Exactly solvable pieces for the spin-1/2 Heisenberg model on the frustrated bilayer honeycomb lattice, J = (1, 3/4, 1/2)

Spins 1/2 sit on the infinite frustrated bilayer honeycomb lattice. Its 2D cell has four sites (A1 to A4), and A4(−1,0) is A4 shifted by (−1,0) cells. Each cell's 14 bonds form three symmetry classes:
class 1, J₁ = 1: A1–A4, A1–A4(−1,0), A1–A4(0,−1), A2–A3, A2–A3(1,0), A2–A3(0,1) (in a layer, making separate nets)
class 2, J₂ = 3/4: A1–A3, A2–A4 (rungs, making dimers)
class 3, J₃ = 1/2: A1–A2, A1–A2(−1,0), A1–A2(0,−1), A3–A4, A3–A4(−1,0), A3–A4(0,−1) (diagonals between the layers, making separate nets)
H = Σ J Sᵢ·Sⱼ counts each bond once, with ħ = 1. Bound the ground-state energy per site, e.

Decimal bounds are rounded outwards (lower ones down, upper ones up). Gaps and percentages come from the printed numbers.

Let cₖ be the mean of ⟨S·S⟩ over class k. The classes have 3/2, 1/2 and 3/2 bonds per site, so e = (3/2)c₁ + (3/8)c₂ + (3/4)c₃. An operator inequality on a small piece, averaged over its symmetry copies, constrains c₁, c₂ and c₃ in any state. Minimizing e under such constraints gives a lower bound. A piece's sites are numbered as listed, and a sum of spins shares its letter with its quantum number.

Single bonds allow −3/4 ≤ c₁, c₂, c₃ ≤ 1/4, so e ≥ −63/32, with the optimum c = (−3/4, −3/4, −3/4).

Stars.
(a) On the four-arm star {A1, A3, A4, A4(−1,0), A4(0,−1)}, K = S₂+S₃+S₄+S₅ and T = S₁+K give S₁·K = (1/2)T(T+1) − (1/2)K(K+1) − 3/8, with minimum −3/2 at (K, T) = (2, 3/2) (next −1 at (1, 1/2), then 0 at (0, 1/2)). Its bonds 1–3, 1–4, 1–5 (class 1) and 1–2 (class 2) give 3c₁ + c₂ ≥ −3/2, which the last optimum's −3 violates.
(b) On the six-arm star {A1, A2, A4, A2(−1,0), A2(0,−1), A4(−1,0), A4(0,−1)}, K = S₂+…+S₇ and T = S₁+K give S₁·K = (1/2)T(T+1) − (1/2)K(K+1) − 3/8, with minimum −2 at (K, T) = (3, 5/2) (next −3/2 at (2, 3/2), then −1 at (1, 1/2)). Its bonds 1–3, 1–6, 1–7 (class 1) and 1–2, 1–4, 1–5 (class 3) give 3c₁ + 3c₃ ≥ −2, which the last optimum's −9/2 violates.
(c) On the seven-arm star {A1, A2, A3, A4, A2(−1,0), A2(0,−1), A4(−1,0), A4(0,−1)}, K = S₂+…+S₈ and T = S₁+K give S₁·K = (1/2)T(T+1) − (1/2)K(K+1) − 3/8, with minimum −9/4 at (K, T) = (7/2, 3) (next −7/4 at (5/2, 2), then −5/4 at (3/2, 1)). Its bonds 1–4, 1–7, 1–8 (class 1), 1–3 (class 2) and 1–2, 1–5, 1–6 (class 3) give 3c₁ + c₂ + 3c₃ ≥ −9/4, which the last optimum's −21/4 violates.
By (a), (b) and (c), e = (1/4)(3c₁ + c₂) + (1/8)(3c₁ + 3c₃) + (1/8)(3c₁ + c₂ + 3c₃) ≥ −3/8 − 1/4 − 9/32 = −29/32, now at c = (−5/12, −1/4, −1/4).

Simplices.
(d) On the triangle {A1, A2, A3}, T = S₁+S₂+S₃ gives S₁·S₂ + S₁·S₃ + S₂·S₃ = (1/2)T(T+1) − 9/8, with minimum −3/4 at T = 1/2 (next 3/4 at 3/2). Its bonds 2–3 (class 1), 1–3 (class 2) and 1–2 (class 3) give c₁ + c₂ + c₃ ≥ −3/4, which the last optimum's −11/12 violates.
The new optimum also rests on a piece of an earlier kind.
(e) On the three-arm star {A1, A4, A4(−1,0), A4(0,−1)}, K = S₂+S₃+S₄ and T = S₁+K give S₁·K = (1/2)T(T+1) − (1/2)K(K+1) − 3/8, with minimum −5/4 at (K, T) = (3/2, 1) (next −3/4 at (1/2, 0), then 1/4 at (1/2, 1)). Its three bonds of class 1 give 3c₁ ≥ −5/4, which the last optimum's −5/4 just meets.
By (e), (b) and (d), e = (1/4)(3c₁) + (1/8)(3c₁ + 3c₃) + (3/8)(c₁ + c₂ + c₃) ≥ −5/16 − 1/4 − 9/32 = −27/32, now at c = (−5/12, −1/12, −1/4).

Complete multipartite pieces gain nothing, as c = (−5/12, −1/12, −1/4) still satisfies all 3 inequalities kept for these pieces, which aren't listed here.

Pieces with weighted inner bonds.
(f) On the 5-site piece {A1, A4(−1,0), A4(0,−1), A2, A4}, K = S₄+S₅, L = S₂+S₃+K and T = S₁+L give 2S₁·L + S₄·S₅ = T(T+1) − L(L+1) + (1/2)K(K+1) − 3/2, with minimum −11/4 at (K, L, T) = (0, 1, 1/2) and (1, 2, 3/2) (next −7/4 at (1, 1, 1/2)). Its bonds 1–2, 1–3, 1–5 (class 1), 4–5 (class 2) and 1–4 (class 3), counted with their weights, give 6c₁ + c₂ + 2c₃ ≥ −11/4, which the last optimum's −37/12 violates.
(g) On the three-triangle windmill {A1, A2, A4, A2(−1,0), A4(−1,0), A2(0,−1), A4(0,−1)}, K = S₂+S₃, L = S₄+S₅, M = S₆+S₇, N = K+L+M and T = S₁+N give 2S₁·N + S₆·S₇ + S₄·S₅ + S₂·S₃ = T(T+1) − N(N+1) + (1/2)M(M+1) + (1/2)L(L+1) + (1/2)K(K+1) − 3, with minimum −13/4 at (K, L, M, N, T) = (0, 0, 1, 1, 1/2), (0, 1, 1, 2, 3/2) and (1, 1, 1, 3, 5/2) (next −9/4), up to swapping like groups of sites. Its bonds 1–3, 1–5, 1–7 (class 1), 2–3, 4–5, 6–7 (class 2) and 1–2, 1–4, 1–6 (class 3), counted with their weights, give 6c₁ + 3c₂ + 6c₃ ≥ −13/4, which the last optimum's −17/4 violates.
By (f) and (g), e = (3/16)(6c₁ + c₂ + 2c₃) + (1/16)(6c₁ + 3c₂ + 6c₃) ≥ −33/64 − 13/64 = −23/32, now at c = (−5/12, 1/4, −1/4).

Trial states give upper bounds.
Put A2 and A4 down and A1 and A3 up in every cell. Then 6 of 6, 0 of 2 and 6 of 6 bonds are antiparallel, so c = (−1/4, 1/4, −1/4) and e ≤ −15/32 = −0.46875.
On each antiparallel bond of class 1, with i up and j down, now apply exp(−2iθ SˣᵢSʸⱼ), and write s = sin θ, u = cos θ. These gates commute, and a partner of spin S shortens a site's mean spin by u^(2S). Summing 2S over a site's partners gives m = 3. With g = uᵐ⁻¹, a gated bond's ⟨S·S⟩ is multiplied by gᵢgⱼ + s(gᵢ + gⱼ), and any other's by u^(2S) for each partner that its ends don't share:
  c₁ = −(1/4)u⁴ − (1/2)su²
  c₂ = (1/4)u⁶
  c₃ = −(1/4)u⁶
At s = 0.3, c ≈ (−0.3435, 0.1884, −0.1884) and e ≤ −0.5859.

Each row keeps the pieces above it, except in the last column. Gaps run from the exact fractions above to the −0.5859 of the gated state, relative to its magnitude.
pieces added | inequalities kept for these pieces (the strongest for each left side) | e ≥ | gap | e ≥ from these and single bonds
single bonds | 6 | −1.9688 | 236% | −1.9688
stars | 17 | −0.9063 | 55% | −0.9063
simplices | 1 | −0.8438 | 44% | −1.2188
complete multipartite pieces | 3 | −0.8438 | 44% | −1.1563
pieces with weighted inner bonds | 87 | −0.7188 | 23% | −0.7188
The last column also rests on:
  2c₁ + 2c₂ ≥ −2, from equal weights on the square {A1, A2, A3, A4} (opposite corners first)
  6c₁ + 6c₃ ≥ −4, from equal weights on the complete bipartite graph of 2 + 6 sites {A1, A3, A2, A4, A2(−1,0), A2(0,−1), A4(−1,0), A4(0,−1)}
  for simplices, e = (3/4)c₁ + (3/8)(−c₂) + (3/4)(c₁ + c₂ + c₃) ≥ −9/16 − 3/32 − 9/16 = −39/32
  for complete multipartite pieces, e = (3/8)c₁ + (3/16)(2c₁ + 2c₂) + (1/8)(6c₁ + 6c₃) ≥ −9/32 − 3/8 − 1/2 = −37/32
Of the inequalities kept in all rows together, 99 aren't printed above, as no bound in the table needs them.

So −0.7188 ≤ e ≤ −0.5859. The gated state leaves slack 0.5006 in (f) and 0.6238 in (g). Multiplied by 3/16 and 1/16, that is 71% and 29% of the gap of 0.1329. With e ≤ −0.5859, single bonds and the lettered inequalities force −0.417 ≤ c₁ ≤ −0.239; c₂ ≥ −0.563; −0.428 ≤ c₃ ≤ 0.178.

Varying J₂ alone also uses:
  12c₁ + 4c₂ + 3c₃ ≥ −21/4, from weights 4 (1–2, 1–3, 1–4, 1–5) and 1 (2–3, 2–4, 2–5) on the 5-site piece {A1, A3, A4, A4(−1,0), A4(0,−1)}
  6c₁ + 4c₂ + 6c₃ ≥ −3, from weights 1 (1–2, 1–3, 1–4, 1–5, 1–6, 1–7, 1–8, 2–3, 2–4, 2–5, 2–6, 2–7, 2–8, 3–4, 5–6, 7–8) on the 8-site piece {A1, A3, A2, A4, A2(−1,0), A4(−1,0), A2(0,−1), A4(0,−1)}
The bound is then a broken line:
J₂ | optimal c | e ≥
0 to 1 | (−5/12, 1/4, −1/4) | −13/16 + (1/8)J₂
1 to 4/3 | (−5/12, 0, −1/12) | −11/16
4/3 to 2 | (−1/4, −3/4, 1/4) | −3/16 − (3/8)J₂